Certified correlations of a spin-(½, 1, ½) Heisenberg strip with three sites, one square and one pendant spin per cell

Each cell n ∈ ℤ has spins aₙ, bₙ and cₙ of lengths ½, 1 and ½ (ħ = 1), and

H = Σₙ [aₙ·bₙ + aₙ·bₙ₊₁ + bₙ·aₙ₊₁ + bₙ·cₙ].

Bound the mean of O = bₙ·bₙ₊₁, averaged over n, in every ground state, and then other correlations.

Bounds, including those on probabilities, are rounded outwards (lower ones down, upper ones up). Widths and probabilities come from the printed bounds.

The spectrum of O runs from −2 to 1. A matrix-product state of bond dimension χ = 48 has energy at most U = −2.711 per cell. A ground state of H is a trial state for H + tΣₙO, so if that operator's energy is at least L(t), then t⟨O⟩ ≥ L(t) − U.

For t = 0.25, that operator is the sum of the translates of

K = a₂·b₂ + a₂·b₃ + b₁·a₂ + 0.75 b₁·c₁ + 0.25 b₂·c₂ + 0.25 b₂·b₃.

The cluster also holds a₃, which this operator leaves free but the sectors count. The lowest sectors of K begin at −2.615 for total spin 0, −2.6605 for 1 and −2.6605 for 2. So ⟨O⟩ ≥ (−2.661 + 2.711)/0.25 ≥ 0.200.

Averaged over translations, any state's density matrix on the consecutive sites a₁, b₁, c₁, a₂, b₂, c₂, a₃, b₃, c₃ (written a₁…c₃) has equal marginals on its first and last six spins. Minimizing the energy over all such matrices, at round values of t picked with hindsight from the optimization below, gives:

t | L(t) | ⟨O⟩
−10 | −12.682 | ≤ 0.998
−5 | −7.694 | ≤ 0.997
−2 | −4.722 | ≤ 1.006
0.2 | −2.6747 | ≥ 0.181
0.5 | −2.524 | ≥ 0.374
1 | −2.821 | ≥ −0.110

With t optimized for each side, and shown rounded, the interval closes as follows. Each row rests on separate certificates, which are not printed. At infinite t, H drops out, which leaves a bound on O alone, such as an end of its spectrum. Widths are fractions of the operator's spectral range.

best cluster tried of each length, by L(0) | L(0) | best t (lower, upper) | ⟨O⟩ | width | time
a₁…b₂ | −3.243 | 0.6564, −∞ | −0.611 to 1 | 54% | 0.07 s
a₁…c₂ | −3.243 | 0.68, −∞ | −0.610 to 1 | 54% | 0.1 s
b₁…b₃ | −2.841 | 0.399, −5.7 | 0.369 to 0.997 | 21% | 0.3 s
a₁…b₃ | −2.836 | 0.401, −5.7 | 0.402 to 0.997 | 20% | 0.3 s
a₁…c₃ | −2.836 | 0.415, −5.7 | 0.437 to 0.997 | 19% | 0.8 s

Without any U, a₁…c₃ allows −1.501 to 1; with U = −1.99999 (χ = 1), −0.810 to 1; with U = −2.477 (χ = 2), −0.093 to 1; with U = −2.63 (χ = 4), 0.245 to 1; with U = −2.694 (χ = 8), 0.396 to 0.999.

The same method bounds other means. The last two columns, from the density matrix that gives L(0) and from the trial state, are uncertified.

operator | spectral range | proved on a₁…c₃ | width | at L(0) | trial state
aₙ·bₙ | 1.5 | −0.851 to −0.354 | 33% | −0.638 | −0.652
aₙ·bₙ₊₁ | 1.5 | −0.851 to −0.381 | 31% | −0.638 | −0.576
bₙ·cₙ | 1.5 | −0.999 to −0.712 | 19% | −0.920 | −0.906
cₙ·aₙ₊₁ | 1 | 0.124 to 0.25 | 13% | 0.222 | 0.204
aₙ·cₙ | 1 | 0.113 to 0.25 | 14% | 0.222 | 0.222
cₙ·bₙ₊₁ | 1.5 | −0.714 to −0.094 | 41% | −0.418 | −0.361
aₙ·aₙ₊₁ | 1 | 0.133 to 0.25 | 12% | 0.250 | 0.216
bₙ·bₙ₊₁ | 3 | 0.437 to 0.997 | 19% | 0.836 | 0.737
cₙ·cₙ₊₁ | 1 | −0.016 to 0.249 | 27% | 0.171 | 0.154

These averages over n have consequences. The spins aₙ and bₙ add up to ½ with mean probability 56.9 to 90.1%. The spins aₙ and bₙ₊₁ add up to ½ with mean probability 58.7 to 90.1%. The spins bₙ and cₙ are entangled for at least some n, as −0.712 < −0.5, the limit for separable states. The sign of ⟨cₙ·cₙ₊₁⟩ stays open.